The mixture A₁₀B₃ in a three-dimensional trap, with Gaussian forces

Ten bosons A of mass 6 and three bosons B of mass 1 move in ℝ³, each with p²/2m + ½mx² (ħ = ω = 1). A pair at distance r has V = 0.5 exp(−r²) for AA, V = exp(−r²) for AB and V = 0.5 exp(−r²) for BB. E is the ground-state energy.

Bounds, including those on the pairs' levels, are rounded outwards (lower ones down, upper ones up). The gap and its percentage come from the printed numbers.

The total mass is 60 + 3 = 63. Post's identity makes H − 3/2 a sum of pair terms ½wp² + ½kr² + V, with k = mm′/63 and w = (m + m′)²/(63mm′). Bazley's projection certifies their levels.
pair | number | k | w | √(wk) | first order | level ≥
AA | 45 | 4/7 | 4/63 | 0.19048 | 0.2857 + 0.3248 | 0.5775
AB | 30 | 2/21 | 7/54 | 0.1111 | 0.1667 + 0.3136 | 0.3211
BB | 3 | 1/63 | 4/63 | 0.03175 | 0.0476 + 0.0962 | 0.0828
So E ≥ 1.5 + 45 × 0.5775 + 30 × 0.3211 + 3 × 0.0828 = 37.3689.

The internal kinetic energy of A₁₀ and B₃ can be reshared, since any normalized mix of pᵢ − P/N, pⱼ − P′/N′ and two species' relative momentum is conjugate to r, with P and P′ their total momenta. A share s from N bosons of total mass M gives like pairs w = 4s/M, and n unlike pairs √w = Σ√(s(N − 1)²/Mn) + √((M + M′)²/63MM′n). A gives 0.936 (was 20/21) to AA and 0.064 (was 1/21) to AB; B gives 0.941 (was 20/21) to AB and 0.059 (was 1/21) to BB (0.31 s to optimize).
pair | w, rounded down | √(wk) | first order | level ≥
AA | 0.936 × 1/15 ≥ 0.062400 | 0.1888 | 0.2832 + 0.3258 | 0.5760
AB | [√(0.064 × 9/200) + √(0.941 × 2/45) + √(7/600)]² ≥ 0.13408 | 0.1130 | 0.1695 + 0.3093 | 0.3232
BB | 0.059 × 4/3 ≥ 0.078666 | 0.03534 | 0.0530 + 0.0863 | 0.0873
Now E ≥ 1.5 + 45 × 0.5760 + 30 × 0.3232 + 3 × 0.0873 = 37.3779.

From above take exp(−½Σar²), with a = 0.36 for AA, 0.04 for AB and 0.0072 for BB. A pair has ⟨r²⟩ = (3/2)R and ⟨exp(−r²)⟩ = (1 + R)^(−3/2), where R is its resistance in a network of conductances a. Modes within A have stiffness 10 × 0.36 + 3 × 0.04 = 3.72 and within B have stiffness 10 × 0.04 + 3 × 0.0072 = 0.4216. Energies are rounded up.
pair | R | (3/4)a(1/m + 1/m′) | (3/4)kR | ⟨V⟩ | all such pairs
AA | 2/3.72 ≈ 0.53763 | 0.0900 | 0.2305 | 0.2623 | 26.2260
AB | (9/10)/3.72 + (2/3)/0.4216 + 1/1.200 ≈ 2.6565 | 0.0350 | 0.1898 | 0.1431 | 11.0370
BB | 2/0.4216 ≈ 4.744 | 0.0108 | 0.0565 | 0.0364 | 0.3111
With the centre of mass, E ≤ 39.0741.

So 37.3779 ≤ E ≤ 39.0741. The gap 1.6962 is 10% of the trial state's Σ|⟨V⟩| = 16.2, and resharing gained little. Gaussians of the unrounded widths overshoot the reshared levels by totals of 0.1732 for AA, 1.4266 for AB and 0.0541 for BB, leaving 0.0423 for the trial state's extra kinetic energy and rounding.

Changing only AB gives:
V for AB | A's share to AB | Post | reshared | upper
−exp(−r²) | 0.575 | 17.589 | 19.972 | 20.899
0.5 exp(−r²) | 0.057 | 35.919 | 35.925 | 36.608
2 exp(−r²) | 0.078 | 38.805 | 38.825 | 42.640